Solvable potentials from below for a linear-plus-quadratic potential in three dimensions

(a) A particle in three dimensions has H = −∇² + V with V = 9r² + r (ħ²/2m = 1). E₀ < E₁ < … are its levels among radial states. Bound the first levels from below, each by its own solvable potential, and enclose the spacing E₁ − E₀.
(b) E₀ < E₁ < … are its levels with angular momentum ℓ = 1. The rest is as in (a).

Bounds are rounded outwards (lower ones down, upper ones up). Percentages and bounds on E₁ − E₀ come from the rounded numbers as printed.

(a) Here ∇²ψ = ψ″ + 2ψ′/r, with weight r².

By the min–max principle, V ≥ V₀ + C everywhere puts each level at least C above the matching level of V₀. The best V₀ can differ for each n.

Level n = 0. The isotonic potential V₀ = 9r² − 19/(400r²) has levels eₙ = 3(4n + 29/10). Since
  r²(V − V₀ − 2/3) = r³ − 2r²/3 + 19/400 = r(r − 1/2)² + (1/3)(r − 3/8)² + 1/1600 ≥ 0
min–max gives E₀ ≥ 87/10 + 2/3 = 281/30.

Level n = 1. With the same comparison to V₀ = 9r² − 19/(400r²), min–max gives E₁ ≥ 207/10 + 2/3 = 641/30.

Level n = 2. With the same comparison to V₀ = 9r² − 19/(400r²), min–max gives E₂ ≥ 327/10 + 2/3 = 1001/30.

Upper bounds. The eigenvalues of H on any two-dimensional subspace, its Ritz values, lie above E₀ and E₁ in turn. Take φ = r² e^(−5r) and the orthogonal χ = (r − 7/10)φ. Matrix elements are taken as (g, Hh) = ∫(g′h′ + Vgh). Averaging over the normalized φ², ⟨rⁿ⁺¹⟩/⟨rⁿ⟩ = (n + 7)/10, so ⟨1/r²⟩ = 10/3, ⟨1/r⟩ = 5/3, ⟨r⟩ = 7/10, ⟨r²⟩ = 14/25, ⟨r³⟩ = 63/125 and ⟨r⁴⟩ = 63/125. Then
  (φ, Hφ) = ⟨9r² + r + 25 − 20/r + 4/r²⟩ = 126/25 + 7/10 + 25 − 100/3 + 40/3 = 537/50
  (φ, Hχ) = ⟨9r³ − 53r²/10 + 243r/10 − 85/2 + 20/r − 14/(5r²)⟩ = 567/125 − 371/125 + 1701/100 − 85/2 + 100/3 − 28/3 = 39/500
  (χ, Hχ) = ⟨9r⁴ − 58r³/5 + 2801r²/100 − 6451r/100 + 225/4 − 91/(5r) + 49/(25r²)⟩ = 567/125 − 3654/625 + 19607/1250 − 45157/1000 + 225/4 − 91/3 + 98/15 = 8341/5000
  ‖χ‖² = ⟨r² − 7r/5 + 49/100⟩ = 14/25 − 49/50 + 49/100 = 7/100
The Ritz values solve (E − 537/50)(E − 8341/350) = 1521/17500, so E₀ ≤ 121/7 − √((2291/350)² + 1521/17500) < 10.74 and E₁ ≤ 121/7 + √((2291/350)² + 1521/17500) < 23.84.

So 9.36 ≤ E₀ ≤ 10.74 and 21.36 ≤ E₁ ≤ 23.84, which gives 10.62 ≤ E₁ − E₀ ≤ 14.48. Numerically (not certified) the levels are 9.646, 21.972 and 34.216, so the lower bounds 9.36, 21.36 and 33.36 miss by 2.3%, 5.0% and 6.9% of the first spacing.

(b) Writing ψ = rYf(r), with Y a spherical harmonic, makes f a radial function in 5 dimensions, with ∇²f = f″ + 4f′/r and weight r⁴.

Level n = 0. The isotonic potential V₀ = 9r² − 59/(400r²) has levels eₙ = 3(4n + 49/10). Since
  r²(V − V₀ − 39/40) = r³ − 39r²/40 + 59/400 = (r − 13/20)²(r + 13/40) + 163/16000 ≥ 0
min–max gives E₀ ≥ 147/10 + 39/40 = 627/40.

Level n = 1. The isotonic potential V₀ = 9r² − 29/(100r²) has levels eₙ = 3(4n + 24/5). Since
  r²(V − V₀ − 5/4) = r³ − 5r²/4 + 29/100 = (r − 5/6)²(r + 5/12) + 7/10800 ≥ 0
min–max gives E₁ ≥ 132/5 + 5/4 = 553/20.

Level n = 2. The isotonic potential V₀ = 9r² − 29/(100r²) has levels eₙ = 3(4n + 24/5). Since
  r²(V − V₀ − 6/5) = r³ − 6r²/5 + 29/100 = (r − 4/5)²(r + 2/5) + 17/500 ≥ 0
min–max gives E₂ ≥ 192/5 + 6/5 = 198/5.

Upper bounds. Take φ = r³ e^(−6r) and the orthogonal χ = (r − 11/12)φ. Averaging over the normalized φ², ⟨rⁿ⁺¹⟩/⟨rⁿ⟩ = (n + 11)/12, so ⟨1/r²⟩ = 8/5, ⟨1/r⟩ = 6/5, ⟨r⟩ = 11/12, ⟨r²⟩ = 11/12, ⟨r³⟩ = 143/144 and ⟨r⁴⟩ = 1001/864. Then
  (φ, Hφ) = ⟨9r² + r + 36 − 36/r + 9/r²⟩ = 33/4 + 11/12 + 36 − 216/5 + 72/5 = 491/30
  (φ, Hχ) = ⟨9r³ − 29r²/4 + 421r/12 − 75 + 45/r − 33/(4r²)⟩ = 143/16 − 319/48 + 4631/144 − 75 + 54 − 66/5 = 181/720
  (χ, Hχ) = ⟨9r⁴ − 31r³/2 + 2003r²/48 − 16295r/144 + 493/4 − 209/(4r) + 121/(16r²)⟩ = 1001/96 − 4433/288 + 22033/576 − 179245/1728 + 493/4 − 627/10 + 121/10 = 9533/4320
  ‖χ‖² = ⟨r² − 11r/6 + 121/144⟩ = 11/12 − 121/72 + 121/144 = 11/144
The Ritz values solve (E − 491/30)(E − 9533/330) = 32761/39600, so E₀ ≤ 2489/110 − √((1033/165)² + 32761/39600) < 16.31 and E₁ ≤ 2489/110 + √((1033/165)² + 32761/39600) < 28.96.

So 15.67 ≤ E₀ ≤ 16.31 and 27.65 ≤ E₁ ≤ 28.96, which gives 11.34 ≤ E₁ − E₀ ≤ 13.29. Numerically (not certified) the levels are 15.862, 28.123 and 40.338, so the lower bounds 15.67, 27.65 and 39.60 miss by 1.6%, 3.9% and 6.0% of the first spacing.